Local-energy lower bounds in the S sector of charges −1, −1, +2 with masses 4, 1, 3

Particles 1, 2 and 3 have charges −1, −1, +2 and masses 4, 1, 3, and move in continuous space. With ħ = 1,
H = p₁²/8 + p₂²/2 + p₃²/6 − 2/r₁ − 2/r₂ + 1/r₁₂,
where r₁ and r₂ are measured from particle 3 and p₃ = −p₁ − p₂.
The S sector has L = 0 and even parity. Its continuum starts at E∞ = −24/7, the 1s energy of the pair (1, 3), whose reduced mass is 12/7. Bound the bottom E₁ of its spectrum from below without knowing any higher level, with gaps relative to the binding energy B = E∞ − E₁.

Bounds and the final range are rounded outwards (lower ends down, upper ends up). Gaps come from the printed numbers.

Barta's inequality. Take φ = exp(−S), which needn't be normalizable. Writing ψ = φf gives ⟨H⟩ = ∫ |φ|² Σᵢ|∇ᵢf|²/(2mᵢ) + ⟨Hφ/φ⟩, so E₁ is at least the infimum of the local energy Hφ/φ = V + Σᵢ(ΔᵢS − |∇ᵢS|²)/(2mᵢ). The poles of the potential V cancel if S's slope in each distance is exactly that pair's reduced mass times its attraction, here (12/7) × 2, 0.75 × 2 and −0.8 × 1. That gives S₀ = (24/7)r₁ + 1.5r₂ − 0.8r₁₂ and, with θᵢ the angle at particle i,
Hφ/φ = −373/70 + (24/35) cos θ₁ + 1.2 cos θ₂ − (12/7) cos θ₃.
This is least on a straight line, since a stationary triangle would need all three cosines' coefficients to share a strict sign. With particle 1, 2 or 3 in the middle it is −457/70, −529/70 or −121/70, so E₁ ≥ −529/70. Dropping the repulsion and p₃² gives −10, which is worse. From above, 140 Hylleraas terms give E₁ ≤ −3.9028, which sets the scale B ≈ 0.4742.

Cubic corrections. Take S = S₀ + P/(ℓ² + r₁² + r₂²) with ℓ = 1, where the cubic P leaves those slopes unchanged wherever two particles meet. Hφ/φ is concave in P, so the best P solves a convex problem. Its terms were dropped one at a time, always the one least missed on a sample of triangles. The table admits them in the reverse order, and gives the best bound so far:
term added | E₁ ≥ | gap/B
r₁₂² | −529/70 | 7.7
r₁³ | −529/70 | 7.7
r₂³ | −6.47 | 5.4
r₂(r₁² − r₁₂²) | −5.57 | 3.5
r₁(r₂² − r₁₂²) | −5.41 | 3.2
r₁₂³ | −5.37 | 3.1
[r₁r₂(r₁ + r₂ − r₁₂) + r₁₂(r₁² + r₂²)/2] | −4.91 | 2.1
r₁² | −4.885 | 2.1
r₂² | −4.791 | 1.9
r₁₂(r₁² − r₂²) | −4.791 | 1.9
With all the terms, ℓ = 0.2 gives −5.32, ℓ = 0.4 gives −5.08 and ℓ = 4 gives −5.34.

Certificates. Clearing denominators turns Hφ/φ − E into a polynomial of degree 11, and its Bernstein coefficients are checked to be nonnegative on boxes of size and shape that cover all triangles, however large. With P's coefficients rounded, which can cost a little,
P = 0.77r₁₂² − r₁³ − 1.1r₂³ proves E₁ ≥ −6.49;
P = 0.79r₁₂² − 0.99r₁³ − 0.5r₂³ − 0.5r₂(r₁² − r₁₂²) proves E₁ ≥ −5.59;
P = 0.68r₁² + 0.43r₂² + 0.65r₁₂² − 1.5r₁³ − 1.1r₂³ − 0.52r₁₂³ − 0.71r₁(r₂² − r₁₂²) − 0.99r₂(r₁² − r₁₂²) + 0.93[r₁r₂(r₁ + r₂ − r₁₂) + r₁₂(r₁² + r₂²)/2] proves E₁ ≥ −4.812. On a few triangles, the local energy of S₀ compares as follows with that for the last P, whose three parts use the unrounded slopes:
r₁, r₂, r₁₂ | Hφ/φ for S₀ | S's three slopes | V | terms linear in S | quadratic term | Hφ/φ
0.3, 0.6, 0.3 | −6.53 | 3.43, 1.16, −0.265 | −6.67 | 8.05 | −5.61 | −4.23
0.3, 1.5, 1.2 | −6.53 | 3.43, 0.360, 0.415 | −7.17 | 7.24 | −3.83 | −3.76
0.3, 1.5, 1.8 | −1.73 | 3.48, 0.423, 0.418 | −7.44 | 6.97 | −3.80 | −4.27
0.6, 0.3, 0.3 | −7.56 | 2.94, 1.50, −0.300 | −6.67 | 8.24 | −5.78 | −4.21
0.6, 0.9, 1.2 | −3.38 | 3.04, 0.947, 0.360 | −4.72 | 3.56 | −3.61 | −4.77
0.6, 3, 3 | −4.26 | 3.43, 0.149, 0.447 | −3.667 | 3.452 | −3.689 | −3.904
1.2, 1.5, 0.3 | −6.53 | 2.85, 0.874, −0.439 | 0.33 | 0.52 | −3.75 | −2.90
1.5, 0.6, 1.2 | −6.18 | 1.90, 1.57, 0.217 | −3.833 | 4.247 | −3.359 | −2.945

What holds the cubic bound down at ℓ = 1. The dual optimum (uncertified) is a distribution over the triangles where Hφ/φ is least. Each row merges nearby triangles and shows the heaviest:
weight | r₁, r₂, r₁₂
53% | 0.54, 0.98, 1.28
17% | infinitely large, as 1.00 : 1.00 : ≈ 0 (flat)
14% | ≈ 0, 0.790, 0.790 (flat)
10% | 0.337, 0.337, ≈ 0 (flat)
4% | 0.600, ≈ 0, 0.600 (flat)
2% | infinitely large, as 1.00 : ≈ 0 : 1.00 (flat)
< 1% | all others

Higher degrees. Take S = S₀ + P/(ℓ² + r₁² + r₂²)ⁿ, with P of degree 2n + 1 and ℓ from a coarse scan:
n | coefficients | ℓ | E₁ ≥ | gap/B | seconds
1 | 10 | 1 | −4.791 | 1.9 | 0.6
2 | 40 | 0.7 | −3.9919 | 0.19 | 7
3 | 98 | 0.4 | −3.9211 | 0.039 | 50
So −3.9211 ≤ E₁ ≤ −3.9028. The binding energy lies between 0.4742 and 0.4926.